Certified correlations of a spin-½ Heisenberg strip with five sites, two triangles and one pendant spin per cell

Each cell n ∈ ℤ has spins aₙ, bₙ, cₙ, dₙ and fₙ of length ½ (ħ = 1), and

H = Σₙ [−aₙ·bₙ − aₙ·cₙ − aₙ·dₙ + bₙ·dₙ + cₙ·dₙ − dₙ·fₙ + dₙ·aₙ₊₁].

Bound the mean of O = dₙ·fₙ, averaged over n, in every ground state, and then other correlations.

Bounds, including those on probabilities, are rounded outwards (lower ones down, upper ones up). Widths and probabilities come from the printed bounds.

The spectrum of O runs from −0.75 to 0.25. A matrix-product state of bond dimension χ = 48 has energy at most U = −1.7217 per cell. A ground state of H is a trial state for H + tΣₙO, so if that operator's energy is at least L(t), then t⟨O⟩ ≥ L(t) − U.

For t = 1, that operator is the sum of the translates of

K = −a₂·b₂ − a₂·c₂ − a₂·d₂ + 0.7 b₁·d₁ + 0.3 b₂·d₂ + 0.7 c₁·d₁ + 0.3 c₂·d₂ + d₁·a₂.

The cluster also holds f₁, which this operator leaves free but the sectors count. The lowest sectors of K begin at −1.523 for total spin 1, −1.525 for 2 and −1.525 for 3. The lowest is a root of 80λ³ + 4λ² − 212λ − 49. So ⟨O⟩ ≥ (−1.525 + 1.7217)/1 ≥ 0.196.

Averaged over translations, any state's density matrix on the consecutive sites a₁, b₁, c₁, d₁, f₁, a₂, b₂, c₂, d₂, f₂, a₃ (written a₁…a₃) has equal marginals on its first and last six spins. Minimizing the energy over all such matrices, at round values of t picked with hindsight from the optimization below, gives:

t | L(t) | ⟨O⟩
−2 | −2.203 | ≤ 0.241
−1 | −1.962 | ≤ 0.241
−0.5 | −1.843 | ≤ 0.243
0.2 | −1.6806 | ≥ 0.205
0.5 | −1.615 | ≥ 0.213
1 | −1.513 | ≥ 0.208

With t optimized for each side, and shown rounded, the interval closes as follows. Each row rests on separate certificates, which are not printed. At infinite t, H drops out, which leaves a bound on O alone, such as an end of its spectrum. Any |t| of 100 or more is also shown as infinite. Widths are fractions of the operator's spectral range.

best cluster tried of each length, by L(0) | L(0) | best t (lower, upper) | ⟨O⟩ | width | time
a₁…a₂ | −1.779 | 1.0, −∞ | 0.155 to 0.25 | 9.5% | 0.06 s
a₁…b₂ | −1.769 | 1.0, −∞ | 0.159 to 0.25 | 9.1% | 0.08 s
b₁…d₂ | −1.762 | 1.0, −∞ | 0.198 to 0.25 | 5.2% | 0.1 s
b₁…f₂ | −1.741 | 0.83, −4.9 | 0.201 to 0.248 | 4.7% | 0.2 s
b₁…a₃ | −1.7282 | 0.59, −1.4 | 0.210 to 0.242 | 3.2% | 0.5 s
a₁…a₃ | −1.7260 | 0.54, −1.0 | 0.215 to 0.240 | 2.5% | 2 s

Without any U, a₁…a₃ allows −0.75 to 0.25; with U = −1.24999 (χ = 1), −0.243 to 0.25; with U = −1.663 (χ = 2), 0.150 to 0.25; with U = −1.709 (χ = 4), 0.197 to 0.247; with U = −1.72105 (χ = 8), 0.214 to 0.241.

The same method bounds other means. The last two columns, from the density matrix that gives L(0) and from the trial state, are uncertified.

operator | spectral range | proved on a₁…a₃ | width | at L(0) | trial state
aₙ·bₙ | 1 | 0.158 to 0.202 | 4.4% | 0.182 | 0.179
aₙ·dₙ | 1 | −0.126 to −0.056 | 7.0% | −0.090 | −0.087
bₙ·dₙ | 1 | −0.445 to −0.352 | 9.3% | −0.400 | −0.399
dₙ·fₙ | 1 | 0.215 to 0.240 | 2.5% | 0.229 | 0.230
dₙ·aₙ₊₁ | 1 | −0.464 to −0.382 | 8.2% | −0.424 | −0.422
bₙ·cₙ | 1 | 0.2440 to 0.25 | 0.60% | 0.2500 | 0.2500
fₙ·aₙ₊₁ | 1 | −0.418 to −0.311 | 11% | −0.367 | −0.368
cₙ·fₙ | 1 | −0.419 to −0.296 | 12% | −0.358 | −0.359
fₙ·bₙ₊₁ | 1 | −0.330 to −0.179 | 15% | −0.257 | −0.244

These averages over n have consequences, such as the following. The term −aₙ·dₙ has a positive mean energy, at least 0.056. The spins bₙ and dₙ are entangled for at least some n, as −0.352 < −0.25, the limit for separable states, and form a singlet with mean probability 60.2 to 69.5%. The spins dₙ and aₙ₊₁ are entangled for at least some n, as −0.382 < −0.25, and form a singlet with mean probability 63.2 to 71.4%. The spins fₙ and aₙ₊₁ are entangled for at least some n, as −0.311 < −0.25, and form a singlet with mean probability 56.1 to 66.8%.